Quantum Max Cut on a graph with 7 vertices and 10 edges

On 7 qubits, hᵢⱼ = (1 − SWAPᵢⱼ)/2 projects on a singlet. Bound the top eigenvalue λ of Σ hᵢⱼ over the 10 edges 1–2, 1–7, 2–3, 2–4, 3–4, 4–5, 4–6, 4–7, 5–6, 6–7.

Bounds are rounded outwards (lower ones down, upper ones up). Percentages come from the printed bounds, and the share of λ that the matching achieves is rounded down.

Any state's score bounds λ from below. A maximum cut, {1,3,4,6} | {2,5,7}, misses 3–4, 4–6, and scores 8/2 as a product state. Singlets on the matching 1–2, 3–4, 5–6 leave 1/4 on the other edges, and score 3 + 7/4 = 4.75.

From above, a star of d edges has Σh ≤ (d+1)/2, so the positive parts of 2⟨h⟩ − 1 form a fractional matching. Its dual, yᵢ + yⱼ ≥ 1 with y = 1/2 on every vertex, gives λ ≤ (10 + 3.5)/2 = 6.75.

Squares of Hermitian operators are nonnegative, and expand by h² = h and {hᵢⱼ, hᵢₖ} = (hᵢⱼ + hᵢₖ − hⱼₖ)/2.
  (4 − 3h₁₂ − 2h₁₇)² = 16 − 12h₁₂ − 9h₁₇ − 3h₂₇, weight 19
  (6 − 4h₁₂ − 3h₂₃ − 2h₂₄)² = 36 − 22h₁₂ − 18h₂₃ − 13h₂₄ − 6h₁₃ − 4h₁₄ − 3h₃₄, weight 4
  (6 − h₂₄ − 3(h₃₄ + h₄₅ + h₄₇))² = 36 − 6.5h₂₄ − 16.5(h₃₄ + h₄₅ + h₄₇) − 1.5(h₂₃ + h₂₅ + h₂₇) − 4.5(h₃₅ + h₃₇ + h₅₇), weight 4
  (3 − 2(h₅₆ + h₆₇))² = 9 − 6(h₅₆ + h₆₇) − 2h₅₇, weight 11
  (7 − 2h₁₇ − 4(h₄₇ + h₆₇))² = 49 − 16h₁₇ − 28(h₄₇ + h₆₇) − 4(h₁₄ + h₁₆) − 8h₄₆, weight 9
  (3 − 2(h₂₃ + h₂₄ + h₃₄))² = 9 − 6(h₂₃ + h₂₄ + h₃₄), weight 40
  (3 − 2(h₄₅ + h₄₆ + h₅₆))² = 9 − 6(h₄₅ + h₄₆ + h₅₆), weight 42
The weighted sum is ≥ 0, with constant 19×16 + 4×36 + 4×36 + 11×9 + 9×49 + 40×9 + 42×9 = 1870. Dropping non-edges, each coefficient of −h should reach 318:
  1–2: 19×12 + 4×22 = 316, short by 2
  1–7: 19×9 + 9×16 = 315, short by 3
  2–3: 4×18 + 4×1.5 + 40×6 = 318
  2–4: 4×13 + 4×6.5 + 40×6 = 318
  3–4: 4×3 + 4×16.5 + 40×6 = 318
  4–5: 4×16.5 + 42×6 = 318
  4–6: 9×8 + 42×6 = 324
  4–7: 4×16.5 + 9×28 = 318
  5–6: 11×6 + 42×6 = 318
  6–7: 11×6 + 9×28 = 318
Since h ≤ 1, λ ≤ (1870 + 5)/318 < 5.8963.

Diagonalization certifies 5.53951 ≤ λ ≤ 5.53952. Measured from the lower end, the stars are 22% off and these squares 6.4%. At level k of a hierarchy, a semidefinite program finds the best sum of squares of degree-k polynomials in Paulis or swaps:
  Pauli level 1 (21 moments): λ ≤ 7.3253, 32% off
  swap level 1 (126 moments): λ ≤ 5.6181, 1.4% off
  Pauli level 2 (126 moments): λ ≤ 5.5561, 0.30% off
  swap level 2 (231 moments, 2 s): λ ≤ 5.53952, <0.001% off

Uncertified ⟨h⟩ at swap level 1 (in brackets, the top eigenstate): 0.80 (0.81) on 1–2, 0.60 (0.57) on 1–7, 0.49 (0.42) on 2–3, 0.49 (0.54) on 2–4, 0.44 (0.40) on 3–4, 0.66 (0.63) on 4–5, 0.06 (0.05) on 4–6, 0.63 (0.66) on 4–7, 0.76 (0.79) on 5–6, 0.69 (0.66) on 6–7. The relaxation puts 7.567 on the 21 pairs within {1…7}, where a total spin ≥ 1/2 allows (7 − 1)(7 + 3)/8 = 7.5. That constraint alone gives 5.6067, closing 15% of the gap.

Total spin 7/2 scores 0. For each lower total spin S, the top eigenvalue, and its bound from swap level 1 with ⟨hS²⟩ = S(S+1)⟨h⟩ imposed:
  S = 5/2, irrep [6,1], dimension 7 − 1 = 6: x/2 ≈ 3.076, where x⁴ − 14x³ + 67x² − 128x + 79 = 0; bound 3.076
  S = 3/2, irrep [5,2], dimension 21 − 7 = 14: 4.640; bound 4.670
  S = 1/2, irrep [4,3], dimension 35 − 21 = 14: 5.540; bound 5.590
Only S = 1/2 has a bound reaching λ.

By the printed squares alone, the matching achieves 4.75/5.8963 ≥ 80.5% of λ.